Bounds on the charge gap of a sawtooth ring of 4 triangles in the Hubbard model

The eight sites have one orbital each, and the 12 bonds are 1–2–3–4, 1–4, 1–5, 1–6, 2–5, 2–7, 3–7, 3–8, 4–6 and 4–8. The Hamiltonian is H = −t Σ hᵢⱼ + Σ εᵢnᵢ + U Σ nᵢ↑nᵢ↓, where hᵢⱼ = Σσ (c†ᵢσ cⱼσ + h.c.) hops along a bond. Here t = 1 and U = 8, so energies are in units of t. The site energy εᵢ is 3 on sites 1, 2, 3 and 4, and 0 elsewhere.

E(N) is the lowest energy of this finite lattice model with N electrons and any spin. We bound Δ = E(9) + E(7) − 2E(8).

Bounds are rounded outwards (lower ones down, upper ones up). Differences and percentages come from the printed numbers.

The one-electron levels are −1.5616, −0.5616 (twice), 0, 2.5616, 3.5616 (twice) and 5, so eight free electrons close a shell below a gap of 2.5616. Site by site, the frontier orbitals are (0, 0, 0, 0, 0.50, −0.50, −0.50, 0.50) at 0 and (0.39, 0.39, 0.39, 0.39, −0.31, −0.31, −0.31, −0.31) at 2.5616.

energy | N = 7 | N = 8 | N = 9 | second difference
free electrons | −5.3696 | −5.3696 | −2.8080 | 2.5616
least interaction energy | 0 | 0 | 8 | 8
best determinant found (upper bounds) | 4.655 | 9.732 | 17.166 | 2.357
Lanczos vector (upper bounds) | 3.428 | 8.592 | 15.897 | 2.141

The Lanczos vectors have spins 1/2, 0 and 1/2. To prove Δ > 0, lower bounds on E(7) and E(9) must add up to more than 2×(8.592) = 17.184. For each N we minimize ⟨H⟩ over moments for which ⟨A†B⟩ is a positive semidefinite matrix and ⟨A†(Σnᵢ − N)⟩ = 0, averaging over the eight permutations of the sites that preserve H, and verify the dual solution in interval arithmetic. For N = 7 and 9 every multiplet has a member with total Sᶻ = ½, so that is fixed too. Rung 0 draws A and B from 1, cᵢσ, nᵢ, nᵢ↑nᵢ↓, cᵢ↑cᵢ↓ and the spins Sᵢ, and each later rung adds a family, all together with adjoints, spin-rotated images and i ↔ j.

rung | added | most moments | seconds | E(7) ≥ | E(8) ≥ | E(9) ≥ | Δ ≥ | Δ ≤
0 | – | 72 | 0.1 | −3.017 | 0.047 | 9.155 | −11.046 | 19.231
1 | nᵢ↓cᵢ↑ on the 8 sites | 100 | 0.1 | 2.350 | 6.927 | 14.455 | −0.379 | 5.471
2 | Sᶻᵢcⱼ↑ + S⁻ᵢcⱼ↓ on the 12 bonds | 251 | 0.4 | 2.976 | 7.971 | 15.161 | 0.953 | 3.383
3 | Sᶻᵢcₖ↑ + S⁻ᵢcₖ↓ on the 14 pairs i, k two bonds apart | 565 | 1.9 | 3.125 | 8.128 | 15.294 | 1.235 | 3.069
4 | nᵢcⱼ↑ on the 12 bonds | 869 | 4.8 | 3.177 | 8.182 | 15.361 | 1.354 | 2.961
5 | Sᵢ×Sⱼ on the 12 bonds | 894 | 5.9 | 3.177 | 8.182 | 15.361 | 1.354 | 2.961
6 | S⁺ᵢcⱼ↓ on the 12 bonds | 1226 | 20 | 3.199 | 8.182 | 15.395 | 1.410 | 2.961
7 | c†ᵢσ cⱼσ′ and cᵢσ cⱼσ′ on the 12 bonds | 1377 | 23 | 3.203 | 8.184 | 15.399 | 1.418 | 2.957

Rung 2 is the first to prove Δ > 0. By the last, eight electrons are favoured over both 7 and 9 for every chemical potential between 8.592 − 3.203 = 5.389 and 15.399 − 8.592 = 6.807. The last brackets on the three energies are 0.225, 0.408 and 0.498 wide, which makes that on Δ 1.539 wide, or 72% of the trial states' |Δ|.

Rung 7 gives these bounds when it is told less about the sector.

rung 7 with | E(7) ≥ | E(8) ≥ | E(9) ≥ | Δ ≥ | Δ ≤
no condition on Sᶻ | 3.149 | 8.184 | 15.320 | 1.285 | 2.957
only ⟨Σnᵢ⟩ = N | 3.149 | 8.184 | 15.318 | 1.283 | 2.957

These are some of the last rung's uncertified moments, with the symmetry-averaged trial states' in brackets.

moment | N = 7 | N = 8 | N = 9
⟨n₁⟩ | 0.734 (0.734) | 0.917 (0.919) | 1.007 (1.001)
⟨n₅⟩ | 1.016 (1.016) | 1.083 (1.081) | 1.243 (1.249)
Σ⟨nᵢ↑nᵢ↓⟩ | 0.357 (0.368) | 0.591 (0.584) | 1.358 (1.387)

Around other electron numbers, rung 7 gives:

N | E(N) ≥ | E(N) ≤ | Δ ≥ | trial Δ | Δ ≤
4 | −3.289 | −3.234 | – | – | –
5 | −2.178 | −1.957 | 0.505 | 0.752 | 1.194
6 | −0.120 | 0.072 | 0.881 | 1.327 | 1.711
7 | 3.203 | 3.428 | 1.208 | 1.808 | 2.258
8 | 8.184 | 8.592 | 1.418 | 2.141 | 2.957
9 | 15.399 | 15.897 | −0.086 | 0.672 | 1.668
10 | 23.524 | 23.874 | −0.147 | 0.586 | 1.286
11 | 32.202 | 32.437 | −0.304 | 0.096 | 0.566
12 | 41.046 | 41.096 | – | – | –